Adsorbed layer on the two-sublattice honeycomb lattice, with V₁, V₂, V₂′, W, ε_A and ε_B

The infinite two-sublattice honeycomb lattice consists of the integer points (x, y) with x − y ≡ 1 (type A) or 2 (type B) mod 3, with metric R² = x² + xy + y². Each site has an occupation n = 0 or 1, and H = Σ V nᵢnⱼ + Σ W nᵢnⱼnₖ, counting each pair once, with couplings labelled by symmetry class. A particle also costs ε_A on type A and ε_B on type B. The particles model adatoms on the fcc (A) and hcp (B) hollows of a (111) face, ignoring any lower symmetry of the substrate. W acts on every image of the triangle (1,0), (2,0), (0,1) (3/2 per site).

class | R² | example | pairs per site
1 | 1 | (1,0) to (0,1), A–B | 3/2
2 | 3 | (1,0) to (0,2), A–A | 3/2
2′ | 3 | (2,0) to (0,1), B–B | 3/2

Bound the least energy per site E₀ at each coverage θ from 0 to 1, for (V₁, V₂, V₂′, W, ε_A, ε_B) = (8, 1, 2, −1, 0, 2), (5, 1, 1, 1, 2, 0), (12, 4, 1, 1, 0, 4) and (10, 4, 2, −2, 3, 0).

With spatial averages θ = ⟨n⟩, P = ⟨nᵢnⱼ⟩ and T = ⟨nᵢnⱼnₖ⟩, the energy per site is E = (3/2)V₁P₁ + (3/2)V₂P₂ + (3/2)V₂′P₂′ + (3/2)WT + (1/2)ε_A θ_A + (1/2)ε_B θ_B. An inequality that holds in every state of a small cluster can be averaged over all the cluster's symmetry images. That makes it a linear constraint on these moments in any configuration, periodic or not. Below, a, b, c, … are the values on a cluster's sites, in order, and brackets give the classes of their pairs. Coexisting domains of two structures attain the chord between their points (θ, E). Kanamori's method proves a chord to be E₀ by writing E minus the chord as a sum of nonnegative terms. Overall θ = (θ_A + θ_B)/2.

For (8, 1, 2, −1, 0, 2), E = θ_B + 12P₁ + (3/2)P₂ + 3P₂′ − (3/2)T. A search of periodic cells suggests these structures, with moments (θ_A, θ_B, P₁, P₂, P₂′, T):
I: the empty lattice; (0, 0, 0, 0, 0, 0); θ = 0, E = 0
II: particles only at (1,0), with periods (3,0), (0,3) (6-site √3×√3 cell); (1/3, 0, 0, 0, 0, 0); θ = 1/6, E = 0
III: particles only where 4x − y ≡ 1, 4, 7, 14, 16 mod 21 (14-site √7×√7 cell); (4/7, 1/7, 0, 2/7, 0, 0); θ = 5/14, E = 4/7
IV: particles on type A and vacancies on type B; (1, 0, 0, 1, 0, 0); θ = 1/2, E = 3/2
V: vacancies only at (2,0), (0,1), with periods (3,0), (0,3) (6-site √3×√3 cell); (1, 1/3, 1/3, 1, 0, 0); θ = 2/3, E = 35/6
VI: vacancies only at (0,1), with periods (3,0), (0,3) (6-site √3×√3 cell); (1, 2/3, 2/3, 1, 1/3, 1/3); θ = 5/6, E = 32/3
VII: the full lattice; (1, 1, 1, 1, 1, 1); θ = 1, E = 16

On the triangle a (1,0), b (2,0), c (0,1) [types ABB; ab, ac in class 1; abc in T], ⟨ab(1−c) + ac(1−b)⟩ = 2P₁ − 2T, so L₁ = P₁ − T ≥ 0.
Chord I–II is exact, as E = (3/2)L₁ + θ_B + (21/2)P₁ + (3/2)P₂ + 3P₂′ ≥ 0.
On the centred triangle a (1,0), b (−1,1), c (0,1), d (0,2) [types AABA; ac, bc, cd in class 1; ab, ad, bd in 2], the integer N = a+b+c+d has ⟨N⟩ = 3θ_A + θ_B and ⟨N²⟩ = 3θ_A + θ_B + 6P₁ + 6P₂, so (N−1)(N−2) ≥ 0 gives L₂ = 1 − 3θ_A − θ_B + 3P₁ + 3P₂ ≥ 0.
Chord II–III is exact, as E − (3θ − 1/2) = (3/2)L₁ + (1/2)L₂ + 9P₁ + 3P₂′ ≥ 0.
On (1,0), (0,1), (0,2) [types ABA; ab, bc in 1; ac in 2], (a+b+c−1)(a+b+c−2) ≥ 0 gives L₃ = 1 − 2θ_A − θ_B + 2P₁ + P₂ ≥ 0.
On the centred triangle a (1,−1), b (1,0), c (2,0), d (0,1) [types BABB; ab, bc, bd in 1; ac, ad, cd in 2′], N = a+b+c+d has ⟨N⟩ = θ_A + 3θ_B and ⟨N²⟩ = θ_A + 3θ_B + 6P₁ + 6P₂′, so (N−1)(N−2) ≥ 0 gives L₄ = 1 − θ_A − 3θ_B + 3P₁ + 3P₂′ ≥ 0.
Chord III–IV is exact, as E − ((13/2)θ − 7/4) = (3/2)L₁ + (3/2)L₃ + (1/4)L₄ + (27/4)P₁ + (9/4)P₂′ ≥ 0.
On (1,0), (0,2) [types AA; in class 2], L₅ = ⟨(1−a)(1−b)⟩ = 1 − 2θ_A + P₂ ≥ 0.
On (1,0), (0,1) [types AB; in class 1], L₆ = ⟨(1−a)(1−b)⟩ = 1 − θ_A − θ_B + P₁ ≥ 0.
On (1,0), (2,0), (0,1) [types ABB; ab, ac in 1; bc in 2′; abc in T], L₇ = ⟨(1−a)(1−b)(1−c)⟩ = 1 − θ_A − 2θ_B + 2P₁ + P₂′ − T ≥ 0.
Chord IV–V is exact, as E − (26θ − 23/2) = (3/2)L₅ + 6L₆ + 3L₇ + (1 − θ_A) + (3/2)T ≥ 0.
On (1,−1), (2,0), (0,1) [types BBB; all pairs in class 2′], (a+b+c−1)(a+b+c−2) ≥ 0 gives L₈ = 1 − 3θ_B + 3P₂′ ≥ 0.
Chord V–VI is exact, as E − (29θ − 27/2) = (3/2)L₅ + 9L₆ + (3/2)L₇ + (1/2)L₈ + (1 − θ_A) ≥ 0.
On (2,0), (0,1) [types BB; in class 2′], L₉ = ⟨(1−a)(1−b)⟩ = 1 − 2θ_B + P₂′ ≥ 0.
Chord VI–VII is exact, as E − (32θ − 16) = (3/2)L₅ + 9L₆ + (3/2)L₇ + (3/2)L₉ + (5/2)(1 − θ_A) ≥ 0.

So at chemical potential μ the ground state has θ = 1/6 for 0 < μ < 3, θ = 5/14 for 3 < μ < 13/2, θ = 1/2 for 13/2 < μ < 26, θ = 2/3 for 26 < μ < 29 and θ = 5/6 for 29 < μ < 32. A linear program at fixed θ also bounds E₀, starting from the range that the one-site moments leave each term alone (Fréchet's inequalities). The table gives its bound at the θ of II, III, IV, V and VI as larger clusters are admitted, and the worst gap there, relative to the 47/16 by which IV beats a random arrangement with the same θ, which has E = 71/16.

θ | 1/6 | 5/14 | 1/2 | 2/3 | 5/6 | gap
each term alone (Fréchet) | −1/12 | −5/28 | −1/4 | 19/4 | 61/6 | 60%
plus L on ≤ 3 sites | 0 | 1/2 | 3/2 | 35/6 | 32/3 | 2.4%
plus L on ≤ 4 sites | 0 | 4/7 | 3/2 | 35/6 | 32/3 | 0

For (5, 1, 1, 1, 2, 0), E = θ_A + (15/2)P₁ + (3/2)P₂ + (3/2)P₂′ + (3/2)T. The candidates are:
I: θ = 0, E = 0
VIII: particles only at (0,1), with periods (3,0), (0,3) (6-site √3×√3 cell); (0, 1/3, 0, 0, 0, 0); θ = 1/6, E = 0
IX: particles only where 4x − y ≡ 1, 8, 11, 14, 20 mod 21 (14-site √7×√7 cell); (1/7, 4/7, 0, 0, 2/7, 0); θ = 5/14, E = 4/7
X: vacancies on type A and particles on type B; (0, 1, 0, 0, 1, 0); θ = 1/2, E = 3/2
XI: vacancies only where 4x − y ≡ 1, 4, 7, 14, 16 mod 21 (14-site √7×√7 cell); (3/7, 6/7, 2/7, 1/7, 5/7, 1/7); θ = 9/14, E = 57/14
XII: vacancies only at (1,0), (1,2), with periods (2,2), (−2,4) (8-site 2×2 cell); (3/4, 3/4, 1/2, 1/2, 1/2, 1/4); θ = 3/4, E = 51/8
VI: θ = 5/6, E = 17/2
VII: θ = 1, E = 13

Chord I–VIII is exact, as E = θ_A + (15/2)P₁ + (3/2)P₂ + (3/2)P₂′ + (3/2)T ≥ 0.
Chord VIII–IX is exact, as E − (3θ − 1/2) = (1/2)L₄ + 6P₁ + (3/2)P₂ + (3/2)T ≥ 0.
Chord IX–X is exact, as E − ((13/2)θ − 7/4) = (1/4)L₂ + (3/2)L₇ + (15/4)P₁ + (3/4)P₂ + 3T ≥ 0.
On the sites of L₇, ⟨b(1−a)(1−c) + c(1−a)(1−b)⟩ = 2θ_B − 2P₁ − 2P₂′ + 2T, so L₁₀ = θ_B − P₁ − P₂′ + T ≥ 0.
On the sites of L₄, N = a+b+c+d has ⟨N⟩ = θ_A + 3θ_B and ⟨N²⟩ = θ_A + 3θ_B + 6P₁ + 6P₂′, so (N−2)(N−3) ≥ 0 gives L₁₁ = 3 − 2θ_A − 6θ_B + 3P₁ + 3P₂′ ≥ 0.
Chord X–XI is exact, as E − (18θ − 15/2) = (3/2)L₃ + 3L₆ + (3/2)L₁₀ + L₁₁ ≥ 0.
On the sites of L₂, N = a+b+c+d has ⟨N⟩ = 3θ_A + θ_B and ⟨N²⟩ = 3θ_A + θ_B + 6P₁ + 6P₂, so (N−2)(N−3) ≥ 0 gives L₁₂ = 3 − 6θ_A − 2θ_B + 3P₁ + 3P₂ ≥ 0.
Chord XI–XII is exact, as E − ((43/2)θ − 39/4) = (21/4)L₆ + (3/4)L₉ + (3/2)L₁₀ + (3/4)L₁₁ + (1/2)L₁₂ ≥ 0.
Chord XII–VI is exact, as E − ((51/2)θ − 51/4) = (3/2)L₅ + (33/4)L₆ + (9/4)L₉ + (3/2)L₁₀ + (1/4)L₁₁ ≥ 0.
Chord VI–VII is exact, as E − (27θ − 14) = (3/2)L₅ + 9L₆ + 3L₉ + (3/2)L₁₀ + (1/2)(1 − θ_A) ≥ 0.
So θ = 1/6 for 0 < μ < 3, θ = 5/14 for 3 < μ < 13/2, θ = 1/2 for 13/2 < μ < 18, θ = 9/14 for 18 < μ < 43/2, θ = 3/4 for 43/2 < μ < 51/2 and θ = 5/6 for 51/2 < μ < 27.

For (12, 4, 1, 1, 0, 4), E = 2θ_B + 18P₁ + 6P₂ + (3/2)P₂′ + (3/2)T. The candidates are:
I: θ = 0, E = 0
II: θ = 1/6, E = 0
XIII: particles only at (1,0), (1,2), with periods (2,2), (−2,4) (8-site 2×2 cell); (1/4, 1/4, 0, 0, 0, 0); θ = 1/4, E = 1/2
IX: θ = 5/14, E = 11/7
X: θ = 1/2, E = 7/2
XI: θ = 9/14, E = 9
XIV: vacancies only at (1,0), (0,2), with periods (3,0), (0,3) (6-site √3×√3 cell); (1/3, 1, 1/3, 0, 1, 1/3); θ = 2/3, E = 10
XV: vacancies only at (1,0), with periods (3,0), (0,3) (6-site √3×√3 cell); (2/3, 1, 2/3, 1/3, 1, 2/3); θ = 5/6, E = 37/2
VII: θ = 1, E = 29

Chord I–II is exact, as E = 2θ_B + 18P₁ + 6P₂ + (3/2)P₂′ + (3/2)T ≥ 0.
Chord II–XIII is exact, as E − (6θ − 1) = L₂ + 15P₁ + 3P₂ + (3/2)P₂′ + (3/2)T ≥ 0.
Chord XIII–IX is exact, as E − (10θ − 2) = (3/2)L₂ + (1/2)L₄ + 12P₁ + (3/2)P₂ + (3/2)T ≥ 0.
Chord IX–X is exact, as E − ((27/2)θ − 13/4) = (7/4)L₂ + (3/2)L₇ + (39/4)P₁ + (3/4)P₂ + 3T ≥ 0.
Chord X–XI is exact, as E − ((77/2)θ − 63/4) = 6L₃ + (27/4)L₆ + (9/4)L₉ + (3/2)L₁₀ + (1/4)L₁₁ ≥ 0.
Chord XI–XIV is exact, as E − (42θ − 18) = (9/2)L₃ + 9L₆ + 3L₉ + (3/2)L₁₀ + (1/2)L₁₂ ≥ 0.
Chord XIV–XV is exact, as E − (51θ − 24) = (27/2)L₆ + (15/4)L₉ + (3/2)L₁₀ + 2L₁₂ + (3/4)(1 − P₂′) ≥ 0.
Chord XV–VII is exact, as E − (63θ − 34) = 6L₅ + (39/2)L₆ + 3L₉ + (3/2)L₁₀ + (11/2)(1 − θ_B) ≥ 0.
So θ = 1/6 for 0 < μ < 6, θ = 1/4 for 6 < μ < 10, θ = 5/14 for 10 < μ < 27/2, θ = 1/2 for 27/2 < μ < 77/2, θ = 9/14 for 77/2 < μ < 42, θ = 2/3 for 42 < μ < 51 and θ = 5/6 for 51 < μ < 63.

For (10, 4, 2, −2, 3, 0), E = (3/2)θ_A + 15P₁ + 6P₂ + 3P₂′ − 3T. The candidates are:
I: θ = 0, E = 0
VIII: θ = 1/6, E = 0
XIII: θ = 1/4, E = 3/8
IX: θ = 5/14, E = 15/14
X: θ = 1/2, E = 3
XIV: θ = 2/3, E = 15/2
XV: θ = 5/6, E = 14
VII: θ = 1, E = 45/2

Chord I–VIII is exact, as E = 3L₁ + (3/2)θ_A + 12P₁ + 6P₂ + 3P₂′ ≥ 0.
Chord VIII–XIII is exact, as E − ((9/2)θ − 3/4) = 3L₁ + (3/4)L₄ + (39/4)P₁ + 6P₂ + (3/4)P₂′ ≥ 0.
Chord XIII–IX is exact, as E − ((13/2)θ − 5/4) = 3L₁ + (1/4)L₂ + L₄ + (33/4)P₁ + (21/4)P₂ ≥ 0.
Chord IX–X is exact, as E − ((27/2)θ − 15/4) = (3/4)L₂ + 3L₇ + (27/4)P₁ + (15/4)P₂ ≥ 0.
Chord X–XIV is exact, as E − (27θ − 21/2) = 3L₁ + 6L₃ + 3L₉ + (3/2)(1 − θ_B) ≥ 0.
Chord XIV–XV is exact, as E − (39θ − 37/2) = 3L₁ + 6L₆ + 3L₉ + 2L₁₂ + (7/2)(1 − θ_B) ≥ 0.
Chord XV–VII is exact, as E − (51θ − 57/2) = 3L₁ + 6L₅ + 12L₆ + 3L₉ + (15/2)(1 − θ_B) ≥ 0.
So θ = 1/6 for 0 < μ < 9/2, θ = 1/4 for 9/2 < μ < 13/2, θ = 5/14 for 13/2 < μ < 27/2, θ = 1/2 for 27/2 < μ < 27, θ = 2/3 for 27 < μ < 39 and θ = 5/6 for 39 < μ < 51.

The searches whose results were kept took 0.6 s.